Which solvable potential comes closest to a sum of two powers?

In the continuum in three dimensions, H = −∇² + V(r) (ħ = 1, mass ½), with V(r) = r² − 1/r^(3/2). With n radial nodes, bound the levels (n = 0, ℓ = 0), (n = 1, ℓ = 0), (n = 0, ℓ = 2) and (n = 1, ℓ = 1) by pointwise comparison with solvable potentials. Errors, in brackets, are relative to the kinetic energy.

Bounds are rounded outwards (lower ones down, upper ones up). Errors and the gap come from the printed numbers.

Let U be V plus the centrifugal term. If U − W ≥ c everywhere, min–max puts each level above c plus W's level, and U − W ≤ c puts it below. Each c is proved in interval arithmetic, for rounded parameters. Only some of the forms tried are listed. On each side the last is the best, leaving aside any that barely improves on a simpler one. Errors are measured from the middle of the node count's interval.

For n = 0, ℓ = 0, U = r² − 1/r^(3/2), and a validated node count gives 1.063 < E < 1.064, with a kinetic energy near 3.02.
- The Kratzer form, W = s(s − 1)/r² − b/r, has the level −b²/(2n + 2s)². With s = 0.87 and b = 2.34: W = −0.1131/r² − 2.34/r and U − W ≥ 2.342, tightest at r ≈ 0.059 and 0.77. Adding −(2.34/1.74)² ≈ −1.809 gives E ≥ 0.53 (18%).
- The oscillator form, W = s(s − 1)/r² + b²r², has the level b(4n + 2s + 1). With s = 1 and b = 1.24: W = 1.5376r² and U − W ≤ −1.517, tightest at r ≈ 1.1. Adding 1.24·3 ≈ 3.720 gives E ≤ 2.21 (38%).
- The trigonometric Rosen–Morse form, W = s(s − 1)α²/sin²(αr) − bα cot(αr), has the level −b²/(2n + 2s)² + α²(n + s)² inside a wall at π/α. With α = 1.2, s = 1 and b = 2.13: W = −2.556 cot(1.2r) and U − W ≤ 1.159, tightest at r ≈ 0.48 and 1.7. Adding 1.2² − (2.13/2)² ≈ 0.306 gives E ≤ 1.47 (13%).
- From above, the search found no gain from moving s away from 1 in the oscillator form.
The gap is 31%. This is how far the two best curves lie from U:
r | 0.16 | 0.4 | 0.78 | 1.3 | 1.9
probability inside r | 2% | 15% | 50% | 85% | 98%
Kratzer, below | 1.10 | 0.42 | 0.0007 | 0.54 | 2.15
trigonometric Rosen–Morse, above | 3.61 | 0.04 | 0.12 | 0.12 | 0.12

For n = 1, ℓ = 0, U = r² − 1/r^(3/2), and a validated node count gives 5.518 < E < 5.519, with a kinetic energy near 4.35.
- Kratzer, with s = 0.95 and b = 5.84: W = −0.0475/r² − 5.84/r and U − W ≥ 5.534, tightest at r ≈ 1.3. Adding −(5.84/3.9)² ≈ −2.242 gives E ≥ 3.29 (51%).
- The Pöschl–Teller form, W = α²s(s − 1)/sinh²(αr) − α²b(b + 1) sech²(αr), has the level −α²(b − s − 2n)² if b > s + 2n. With α = 0.77, s = 0.57 and b = 4.22: W = −0.14531979/sinh²(0.77r) − 13.06063836 sech²(0.77r) and U − W ≥ 5.76, tightest at r ≈ 0.11 and 1.8. Adding −(0.77·1.65)² ≈ −1.614 gives E ≥ 4.14 (32%).
- Oscillator, with s = 1 and b = 1.04: W = 1.0816r² and U − W ≤ −0.676, tightest at r ≈ 1.9. Adding 1.04·7 ≈ 7.280 gives E ≤ 6.61 (25%).
- Trigonometric Rosen–Morse, with α = 1, s = 1.02 and b = 2.71: W = 0.0204/sin²(r) − 2.71 cot(r) and U − W ≤ 2.552, tightest at r ≈ 0.33 and 2.3. Adding 2.02² − (2.71/4.04)² ≈ 3.630 gives E ≤ 6.19 (15%).

For n = 0, ℓ = 2, U = r² − 1/r^(3/2) + 6/r², and a validated node count gives 6.50350 < E < 6.50351, with a kinetic energy near 3.70.
- Pseudoharmonic, with s = 2.81 and b = 1: W = 5.0861/r² + r² and U − W ≥ −0.1382, tightest at r ≈ 1.5. Adding 1·6.62 ≈ 6.6200 gives E ≥ 6.481 (0.61%).
- Pöschl–Teller, with α = 0.067, s = 2.84 and b = 227: W = 0.0234577184/sinh²(0.067r) − 232.332684 sech²(0.067r) and U − W ≥ 232.05811, tightest at r ≈ 2.1. Adding −(0.067·224.16)² ≈ −225.56195 gives E ≥ 6.4961 (0.20%).
- Oscillator, with s = 3 and b = 1.04: W = 6/r² + 1.0816r² and U − W ≤ −0.676, tightest at r ≈ 1.9. Adding 1.04·7 ≈ 7.280 gives E ≤ 6.61 (2.9%).
- Trigonometric Rosen–Morse, with α = 0.69, s = 3.62 and b = 7.91: W = 4.51552284/sin²(0.69r) − 5.4579 cot(0.69r) and U − W ≤ 1.5349, tightest at r ≈ 1.2 and 2.2. Adding 2.4978² − (7.91/7.24)² ≈ 5.0454 gives E ≤ 6.581 (2.1%).

For n = 1, ℓ = 1, U = r² − 1/r^(3/2) + 2/r², and a validated node count gives 8.3303 < E < 8.3304, with a kinetic energy near 4.78.
- Pseudoharmonic, with s = 1.71 and b = 1: W = 1.2141/r² + r² and U − W ≥ −0.218, tightest at r ≈ 1.1. Adding 1·8.42 ≈ 8.420 gives E ≥ 8.20 (2.7%).
- Pöschl–Teller, with α = 0.09, s = 1.77 and b = 128: W = 0.01103949/sinh²(0.09r) − 133.7472 sech²(0.09r) and U − W ≥ 133.2977, tightest at r ≈ 0.79 and 2.5. Adding −(0.09·124.23)² ≈ −125.0081 gives E ≥ 8.289 (0.87%).
- Oscillator, with s = 2 and b = 1.03: W = 2/r² + 1.0609r² and U − W ≤ −0.596, tightest at r ≈ 2.0. Adding 1.03·9 ≈ 9.270 gives E ≤ 8.68 (7.3%).
- Trigonometric Rosen–Morse, with α = 0.74, s = 2.48 and b = 6.27: W = 2.00991104/sin²(0.74r) − 4.6398 cot(0.74r) and U − W ≤ 2.824, tightest at r ≈ 0.75 and 2.6. Adding 2.5752² − (6.27/6.96)² ≈ 5.820 gives E ≤ 8.65 (6.7%).

By these comparisons, the step from (n = 1, ℓ = 0) up to (n = 0, ℓ = 2) is between 0.3 and 2.5, which proves their order.